Dicke model of 2 + 10 + 5 qubits with a direct dipole coupling

Qubits with Pauli matrices X, Y, Z form groups of N = 2, 10 and 5, and Σₛ sums over group s. They couple to an untruncated mode through q = a + a† and yₛ = ΣₛXᵢ/√Nₛ. In units of a's quantum,
H = a†a + 0.125Σ₁Zᵢ + 0.5Σ₂Zᵢ + 2Σ₃Zᵢ + 0.25qy₁ + 0.25qy₂ + 0.3qy₃ + 0.25y₃².
Enclose the ground energy E over all spin sectors, and ⟨q²⟩.

Bounds are rounded outwards (lower ones down, upper ones up), and product states' energies are rounded up. Gaps come from the printed numbers.

With |A|² = A†A, a†a = |a − a†|²/4 + q²/4 − 1/2, so the commuting coordinates x = (q, y₁, y₂, y₃) have the potential xᵀKx/4, with K = [1, 0.5, 0.5, 0.6; 0.5, 0, 0, 0; 0.5, 0, 0, 0; 0.6, 0, 0, 1]. The qubits' splittings are Δ = 0.25, 1, 4. If each group were an oscillator (Holstein–Primakoff), the squared frequencies would be the eigenvalues of diag(1, 0.25, 1, 4)(K + diag(0, 0.25, 1, 4)), so z⁴ − 22.0625z³ + 40.6225z² − 14.704375z − 0.4025 = 0 and z ≈ −0.0255, 0.529, 1.48, 20.1. A negative root means that ⟨X⟩ = 0 is unstable at large N, so there is no estimate. A product state with ⟨X⟩ = 0.736, 0.121, 0.043, and each mode in its best Gaussian state, gives E ≤ −15.0194. Ritz's method on 1638 permutation-symmetric states about ⟨X⟩ = 0 gives E ≤ −15.1493, a gain of C ≈ 0.130.

From below, subtract |A|²/4 for one operator A on each mode and each qubit, as if the ground state were a Gaussian in x.
For a: A = (a − a†) + 0.915q + 0.498y₁ + 0.274y₂ + 0.114y₃. Its commutator leaves (0.915 − 1)/2 = −0.0425.
For a qubit of group 1: A = −icY + 0.665(X − y₁/√2) + (0.196q + 0.42y₁ − 0.048y₂ − 0.005y₃)/√2. Its own X has the weight 0.665 + (0.42 − 0.665)/2 = 0.5425, so c = 0.25/0.5425 ≈ 0.46083 makes the commutator supply 0.125Z. In the sum over the group, Σ(X − y/√N)² = N − y² and its cross terms cancel, so the group costs 2(c² + 0.665²)/4 ≤ 0.3273.
For a qubit of group 2: A = −icY + 1.011(X − y₂/√10) + (0.269q − 0.12y₁ + 0.97y₂ − 0.006y₃)/√10. Its own X has the weight 1.011 + (0.97 − 1.011)/10 = 1.0069, so c = 1/1.0069 ≈ 0.99315, and the cost is 10(c² + 1.011²)/4 ≤ 5.0212.
For a qubit of group 3: A = −icY + 1.957(X − y₃/√5) + (0.227q − 0.025y₁ − 0.012y₂ + 2.194y₃)/√5. Its own X has the weight 1.957 + (2.194 − 1.957)/5 = 2.0044, so c = 4/2.0044 ≈ 1.9956, and the cost is 5(c² + 1.957²)/4 ≤ 9.7654.
Let W's rows be the linear forms in x that end each A. What is left of K is
K + diag(0, 0.665², 1.011², 1.957²) − WᵀW = [0.000469, −0.000035, 0.000492, 0.000246; −0.000035, 0.002796, −0.000192, −0.000542; 0.000492, −0.000192, 0.003697, 0.000672; 0.000246, −0.000542, 0.000672, 0.003156].
That is positive semidefinite, with the nonzero pivots 4.7e-4, 0.0028, 0.0032, 0.0029, so E ≥ −0.0425 − 0.3273 − 5.0212 − 9.7654 = −15.1564.

With more digits, and with parts of W left out:
restriction | lower bound | gap/C | time
no x in the mode's A (adiabatic) | −15.532 | 2.9 | 20 ms
W diagonal | −16.188 | 8.0 | 20 ms
no q in the qubits' A | −15.269 | 0.92 | 10 ms
no y in the mode's A | −15.357 | 1.6 | 10 ms
no restriction | −15.1535 | 0.032 | 10 ms

Re-optimized squares give H + 0.05q² ≥ −15.0756 and H − 0.01q² ≥ −15.1721. Subtracting E ≤ −15.1493 and dividing shows 1.474 ≤ ⟨q²⟩ ≤ 2.28 in the ground state, where a's vacuum has 1.

With one thing changed, and C taken afresh in each row:
change | product state's ⟨X⟩ | its energy | oscillator estimate | E | gap/C
mode–qubit couplings × 0.25 | 0, 0, 0 | −15.000000 | −15.020062 | [−15.017771, −15.017757] | 7.9e-4
× 0.5 | 0, 0, 0 | −15.000000 | −15.040373 | [−15.037572, −15.037504] | 0.0018
× 0.75 | 0, 0, 0 | −15.00000 | −15.08578 | [−15.07672, −15.07617] | 0.0072
× 1.5 | 0.986, 0.559, 0.233 | −15.625 | unstable | [−15.785, −15.734] | 0.47
× 2 | 0.998, 0.872, 0.543 | −18.228 | unstable | [−18.378, −18.301] | 1.1
each N × 4 | 0.734, 0.12, 0.041 | −60.826 | unstable | [−60.969, −60.951] | 0.14
each N × 20 | 0.733, 0.12, 0.041 | −305.130 | unstable | [−305.272, −305.229] | 0.43